Young-diagram inequalities for an SU(4) strip with three sites, one triangle and one pentagon per cell

For each n ∈ ℤ, the sites aₙ, bₙ and cₙ have four states (colours), P swaps two sites, and

H = Σₙ [4 [P(aₙ, bₙ) + P(bₙ, cₙ) + P(aₙ, cₙ) + P(cₙ, aₙ₊₂)] + P(bₙ, bₙ₊₁)].

Bound the ground-state energy per cell, e, in exact rationals.

Bounds are rounded outwards (lower ones down, upper ones up), but values after ≈ are rounded to the nearest. The gap and percentages come from the printed bounds.

Averaged over n, let x = ⟨P(aₙ, bₙ) + P(bₙ, cₙ)⟩/2, y = ⟨P(aₙ, cₙ)⟩, z = ⟨P(bₙ, bₙ₊₁)⟩ and u = ⟨P(cₙ, aₙ₊₂)⟩, so that e = 8x + 4y + z + 4u. A block here is two groups of sites, with one coupling inside each and one between them. The sum P(A) of all swaps in a group equals Σ(column − row) over the boxes of its Young diagram, which has at most four rows and is written by row lengths. The swaps across are P(A; B) = P(A ∪ B) − P(A) − P(B), and α⊗β → γ gives the diagrams of A, B and A ∪ B. A block's lowest level, averaged over its images under the lattice's symmetries, is a linear inequality on the means, and a linear program combines these.

Single bonds give x ≥ −1, y ≥ −1, z ≥ −1 and u ≥ −1, so e ≥ −8 − 4 − 1 − 4 = −17. Such blocks of three or four gain nothing in x, y, z and u alone.

Blocks of five sites:
- P(b₁, a₂, c₂, b₃; b₂) is least for [211]⊗[1] → [2111], at −5 + 2 = −3, so x + z ≥ −3/2 (the last optimum had −2).
Then e = 7x + (x + z) + 4y + 4u ≥ −7 − 3/2 − 4 − 4 = −33/2 = −16.5. An optimal point is x = −1, y = −1, z = −1/2, u = −1. Such blocks of six gain nothing in x, y, z and u alone.

Bring in the uncoupled p = ⟨P(bₙ, aₙ₊₂) + P(cₙ, bₙ₊₂)⟩/2, which must cancel in the end:
- P(a₁, b₁, a₃, b₃; c₁) is least for [211]⊗[1] → [2111], at −5 + 2 = −3, so x + y + u + p ≥ −3.
- P(b₁, a₂, c₂, b₃, a₄; b₂) is least for [221]⊗[1] → [2211], at −5 + 2 = −3, tied with [311]⊗[1] → [3111], so 2x + 2z + p ≥ −3.
- 2P(b₁, a₃; c₁) − P(b₁, a₃) is least for [11]⊗[1] → [111], at 2(−3 + 1) − (−1) = −3, tied with [2]⊗[1] → [21], so 2x + 2u − p ≥ −3.
Then e = 3x + (x + y + u + p) + (1/2)(2x + 2z + p) + (3/2)(2x + 2u − p) + 3y ≥ −3 − 3 − 3/2 − 9/2 − 3 = −15. An optimal point is x = −1, y = −1, z = −1/3, u = −2/3, p = −1/3.

Bring in the uncoupled q = ⟨P(aₙ, aₙ₊₂) + P(cₙ, cₙ₊₂)⟩/2, which must cancel in the end:
- 2P(a₁, c₁; b₁) − P(a₁, c₁) is least for [11]⊗[1] → [111], at 2(−3 + 1) − (−1) = −3, tied with [2]⊗[1] → [21], so 4x − y ≥ −3.
- 3P(a₁, b₁, a₃; c₁) − P(a₁, b₁, a₃) is least for [111]⊗[1] → [1111], at 3(−6 + 3) − (−3) = −6, tied with [21]⊗[1] → [211] and [3]⊗[1] → [31], so 2x + 3y + 3u − p − q ≥ −6.
- P(a₁, b₁, b₃, c₃; c₁, a₃) is least for [211]⊗[2] → [2211], at −5 + 2 − 1 = −4, tied with [22]⊗[11] → [2211], [22]⊗[2] → [222] and [31]⊗[11] → [3111], so x + y + p + q ≥ −2.
Then e = (3/4)(4x − y) + (19/16)(2x + 3y + 3u − p − q) + (19/16)(x + y + p + q) + (9/16)(x + z) + (7/32)(2x + 2z + p) + (7/32)(2x + 2u − p) ≥ −9/4 − 57/8 − 19/8 − 27/32 − 21/32 − 21/32 = −445/32 ≈ −13.9063. An optimal point is x = −31/32, y = −7/8, z = −17/32, u = −17/32, p = 0, q = −5/32.

All two-group blocks of up to six among nine consecutive sites (ordered a₁, b₁, c₁, a₂, …), with 16 unknowns, give e ≥ −235/17 ≈ −13.8235 from 7 inequalities, a separate certificate that is not printed. The uncoupled p and q were picked with hindsight, by trying subsets of the means in this program's certificate.

From above, take products of antisymmetrized blocks. A swap is −1 inside one, and between blocks its mean is the chance of equal colours. Periods of 1, 2, 3 and 4 cells were searched.
- Single sites, repeated every two cells: give colour 1 to a₁, a₂, colour 2 to b₁, c₂ and colour 3 to c₁, b₂. Then x = 0, y = 0, z = 0 and u = 0, so e ≤ 0.
- Pairs, repeated every four cells: antisymmetrize a₁b₁ in colours {1, 2}, c₁a₃ in colours {3, 4}, a₂b₂ in colours {3, 4}, c₂a₄ in colours {1, 2}, b₃c₃ in colours {1, 2} and b₄c₄ in colours {3, 4}. Then x = (−4×1 + 4×0)/8 = −1/2, y = 0, z = 0 and u = (−2×1 + 2×1/2)/4 = −1/4, so e ≤ −5.
- Up to four sites, repeated every three cells: antisymmetrize a₁b₁c₁ in colours {1, 2, 3}, a₂b₂c₂ in colours {1, 2, 4} and a₃b₃c₃ in colours {1, 3, 4}. Then x = −1, y = −1, z = 2/9 and u = 2/9, so e ≤ −98/9 ≈ −10.8889.

Numerically, weighted clusters of 8 sites certify e ≥ −14.131 (0.9 s for the best cluster tried), and a matrix-product state of bond dimension 32 certifies e ≤ −11.824 (18 s). The gap between the rational bounds −235/17 (from all two-group blocks) and −98/9 is 2.93, about 18% of the best upper bound's depth below the infinite-temperature energy of 4.25.

The matrix-product state has x = −0.953, y = −0.892, z = 0.229, u = −0.216, p = 0.079 and q = 0.121 (uncertified).

With coupling J on the x, y and u bonds, e = 2Jx + Jy + z + Ju. Leaving out the uncoupled pairs, the inequalities above give:

J | optimal x, y, z, u | e ≥
0 to 1/2 | −1/2, −1, −1, −1 | −1 − 3J
1/2 to 8 | −1, −1, −1/2, −1 | −1/2 − 4J